The best order of 5 unequal line charges in a linear harmonic trap

5 classical particles move on the x axis: 2 of kind A (charge q = 1, trap energy 0.5x²) and 3 of kind B (charge q = 2, trap energy x²). A pair at distance r adds −qq′ ln r. Find the order in the ground state, and enclose its energy E₀.

Bounds, including the cost of other orders, are rounded outwards (lower ones down, upper ones up), and the closest rival's energy down and its slack up. Percentages come from the printed bounds.

Clusters first. Write each trap energy as kx²/2. The k total 8, so Lagrange's identity bounds the trap energy below by Σ_pairs kk′r²/16, and each pair can be minimized alone.
pair | number | energy | best r | minimum
AA | 1 | (1/16)r² − ln r | 2.828 | −0.5397
AB | 6 | (1/8)r² − 2 ln r | 2.828 | −1.0794
BB | 3 | (1/4)r² − 4 ln r | 2.828 | −2.1589
So E₀ ≥ −13.50. The sum of a triple's three such pair energies has the minimum (certified as below) ABA −2.217 (×3), ABB −3.507 (×6), BBB −5.090 (×1). Each pair lies in 3 triples, and dividing the total by 3 gives E₀ ≥ −10.93. The 5 clusters of 4, divided by 3, give −9.24.

In a fixed order each pair energy is convex in x′ − x, so it lies above its tangent at trial positions, a constant force qq′/r. The particles then decouple. With G the net force on one from the others, minimizing kx²/2 − Gx gives E ≥ E_trial − Σ (kx − G)²/(2k) for that whole order. Take ABBBA at −2.8, −1.5, 0, 1.5, 2.8. For each later particle, a row gives the distance, the pair energy and the force on that particle.
A₁ | 1.3, −0.5247, 1.538 | 2.8, −2.0592, 0.714 | 4.3, −2.9172, 0.465 | 5.6, −1.7228, 0.179
B₂ | 1.5, −1.6219, 2.667 | 3, −4.3944, 1.333 | 4.3, −2.9172, 0.465
B₃ | 1.5, −1.6219, 2.667 | 2.8, −2.0592, 0.714
B₄ | 1.3, −0.5247, 1.538
particle | G | kx | slack
A₁ | −2.896 | −2.8 | 0.0046
B₂ | −2.927 | −3 | 0.0013
B₃ | 0 | 0 | 0
B₄ | 2.927 | 3 | 0.0013
A₅ | 2.896 | 2.8 | 0.0046
The rows' pair energies sum to −7.2239 − 8.9335 − 3.6811 − 0.5247, and the trap adds 12.3400. The minimum for ABBBA is therefore in [−8.036, −8.023].

trial for ABBBA | lower | upper | gap/(Σ_pairs qq′)
equal spacing 1.4 from −2.8, matched to the equilibrium | −8.12 | −7.97 | 0.60%
equilibrium rounded to 0.1 | −8.036 | −8.023 | 0.052%
equilibrium rounded to 0.01 | −8.02760 | −8.02695 | 0.0026%
equilibrium rounded to 0.001 | −8.02714332 | −8.02714232 | 4.0×10⁻⁶%
Here Σ_pairs qq′ = 25. Measured from the final upper bound, the cluster bounds leave 22%, 12% and 4.9%.

The closest rival, AABBB, taken at −2.88, −1.9, −0.71, 0.76, 2.34, has the unbalanced forces 0.005, 0.016, −0.01, −0.029, 0.018, so it can't go below its energy less its slack, −7.9338 − 0.0005 = −7.9343. Certifying all 6 orders (up to reflection) at their equilibria, in interval arithmetic, took under 0.01 s.
rank | order | spacings | E, at least
1 | ABBBA | 1.34, 1.49, 1.49, 1.34 | −8.02714264
2 | AABBB | 0.98, 1.18, 1.47, 1.59 | −7.9339
3 | ABBAB | 1.34, 1.48, 1.15, 1.23 | −7.911
4 | ABABB | 1.33, 1.15, 1.13, 1.58 | −7.894
5 | BABAB | 1.23, 1.14, 1.14, 1.23 | −7.793
6 | BAABB | 1.21, 0.82, 1.12, 1.57 | −7.765
The first equilibrium's energy is at most −8.02714263. So −8.02714264 ≤ E₀ ≤ −8.02714263, and the ground state is ABBBA. Any inequivalent order costs at least 0.093 more, about 0.37% of Σ_pairs qq′.